⁸⁶Kr in the f5/2–p3/2–p1/2–g9/2 shell model with a surface delta force

⁸⁶Kr is modelled as eight protons outside an inert ⁷⁸Ni core, in the finite basis of the orbits 0f5/2, 1p3/2, 1p1/2 and 0g9/2 at ε = 0, 1.1, 2.5 and 4 MeV. They interact only through the surface delta force −4πA δ(Ω₁₂), with all radial integrals set to 1 and A = 0.2 MeV. Bound the ground-state energy E, the lowest of 24,426 levels.

Bounds are rounded outwards (lower ones down, upper ones up). Gaps come from the printed numbers, and each set of other percentages is rounded to sum to 100%, counting any unlisted rest.

Some diagonal elements of the interaction V, in MeV:
f5/2–f5/2, J = 0, 2, 4: −0.60, −0.14, −0.06
f5/2–p3/2, J = 1…4: 0, −0.07, 0, −0.23
f5/2–p1/2, J = 2, 3: −0.24, 0
p3/2–p3/2, J = 0, 2: −0.40, −0.08
p3/2–p1/2, J = 1, 2: 0, −0.16
p1/2–p1/2, J = 0: −0.20
Between J = 0 pairs in f5/2, p3/2, p1/2, g9/2, V ≈ [−0.60, −0.49, −0.35, −0.77; −0.49, −0.40, −0.28, −0.63; −0.35, −0.28, −0.20, −0.45; −0.77, −0.63, −0.45, −1.00].

Average over all determinants of (f5/2)⁶ (p3/2)². Pair counts times means of the unrounded V are 15·(−0.120) for f5/2–f5/2, 12·(−0.100) for f5/2–p3/2 and 1·(−0.133) for p3/2–p3/2. With Σε = 2.2, this centroid gives E ≤ −0.93.

H is the sum over 28 pairs of V + (ε₁ + ε₂)/7, whose lowest eigenvalues are at least −1.671 (J = 0⁺), −0.548 (J = 2⁺), −0.207 (J = 4⁺) and 0.047 (J = 4⁺). So E ≥ 28·(−1.671) ≥ −46.79. By Yang's bound one pair state holds at most 8·16/(2·22) = 32/11 pairs, so filling the multiplets gives E ≥ (32/11)·(−1.671) + (160/11)·(−0.548) + (116/11)·(−0.207) ≥ −15.02.

Minimizing ⟨H⟩ over two-body density matrices that obey necessary conditions gives a lower bound. Coupled to good angular momentum, the matrix has 65 entries. D, Q and G require ⟨O†O⟩ ≥ 0 for O = aa, a†a† and a†a, and T1 and T2 require ⟨O†O + OO†⟩ ≥ 0 for a†a†a† and a†a†a, in blocks labelled by the rank and parity of O. Where a row's optimum clearly violates a block not yet imposed, one is named.
conditions | blocks, largest size | E ≥ | gap | violated eigenvalue | time
D | 13, 6 | −46.776 | 6037% | G(1⁺): −3.6 | 30 ms
DQ | 26, 6 | −46.465 | 5996% | G(1⁺): −3.0 | 50 ms
DG | 29, 9 | −1.883 | 28% | Q(0⁺): −0.12 | 80 ms
DQG | 42, 9 | −1.819 | 19% | T2(7/2⁻): −0.015 | 0.1 s
+T1 | 63, 16 | −1.800 | 16% | T2(7/2⁻): −0.0082 | 0.2 s
+T2 | 88, 50 | −1.707 | 4.0% | – | 1 s
From above, Hartree–Fock (80 ms) gives −1.053, seniority 0 (20 states, 8 ms) gives −1.625 and diagonalization in the better parity sector (12,240 states, 0.4 s) gives −1.677. So −1.707 ≤ E ≤ −1.677 MeV, with the lower bound from the +T2 row, whose own certificate isn't printed. Gaps to that upper bound are shares of 0.747 MeV, the trial state's gain below the centroid.

In the trial state, the DQG certificate's squares make up its gap of 0.142 MeV (G 56%, D 39%, Q 5%). Of its 16 G blocks, these matter most. Listed, from unrounded values, are the lowest eigenvalue at the DQ optimum, the MeV lost if the block is dropped, its squares' value in the trial state, and the main transitions in its leading square.
block | eigenvalue | loss | value | transitions
(1⁺) | −3.00 | 0.35 | 0.01 | 90% g9/2→g9/2, 6% f5/2→f5/2
(2⁻) | −2.04 | 0.066 | 0.01 | 99% g9/2→f5/2
(3⁺) | −3.00 | 0.059 | 0.01 | 92% g9/2→g9/2, 4% f5/2→f5/2
(2⁺) | −2.98 | 0.039 | 0.01 | 66% p1/2→f5/2, 23% p1/2→p3/2, 6% p3/2→f5/2
(3⁻) | −2.04 | 0.032 | 0.01 | 51% g9/2→p3/2, 47% g9/2→f5/2
(5⁻) | −2.04 | 0.013 | 0.01 | 66% g9/2→f5/2, 24% g9/2→p3/2, 6% g9/2→p1/2
(4⁻) | −2.04 | 0.012 | 0.01 | 37% g9/2→p1/2, 25% g9/2→p3/2, 23% g9/2→f5/2

The orbits' occupations (uncertified), and the number of pairs in the fullest J = 0 state, with I the total spin:
optimum | f5/2 | p3/2 | p1/2 | g9/2 | pairs | ⟨I²⟩
DQ | 3.00 | 1.97 | 0.67 | 2.36 | 28.00 | −555.3
DQG | 5.77 | 2.05 | 0.06 | 0.12 | 1.32 | 0.0
+T1 | 5.75 | 2.07 | 0.07 | 0.11 | 1.35 | 0.0
+T2 | 5.78 | 2.06 | 0.06 | 0.10 | 1.33 | 0.1
Hartree–Fock | 5.99 | 2.00 | 0.01 | 0 | 1.00 | 3.0
seniority 0 | 5.79 | 2.07 | 0.06 | 0.09 | 1.35 | 0
diagonalization | 5.79 | 2.07 | 0.06 | 0.09 | 1.33 | 0

Neighbouring nuclei, with the same H, have these two lower bounds and upper bound:
nucleus | DQG | +T2 | E ≤
⁸⁴Se | −2.26 | −2.20 | −2.19
⁸⁵Br | −2.01 | −1.85 | −1.58
⁸⁶Kr | −1.82 | −1.71 | −1.67
⁸⁷Rb | −1.42 | −1.16 | −0.98
⁸⁸Sr | −1.13 | −0.99 | −0.96
Removing a proton from ⁸⁶Kr changes E by −0.18 to 0.13 MeV. E(⁸⁵Br) + E(⁸⁷Rb) − 2E(⁸⁶Kr) is between 0.33 and 0.86, so ⁸⁶Kr lies below its neighbours' mean.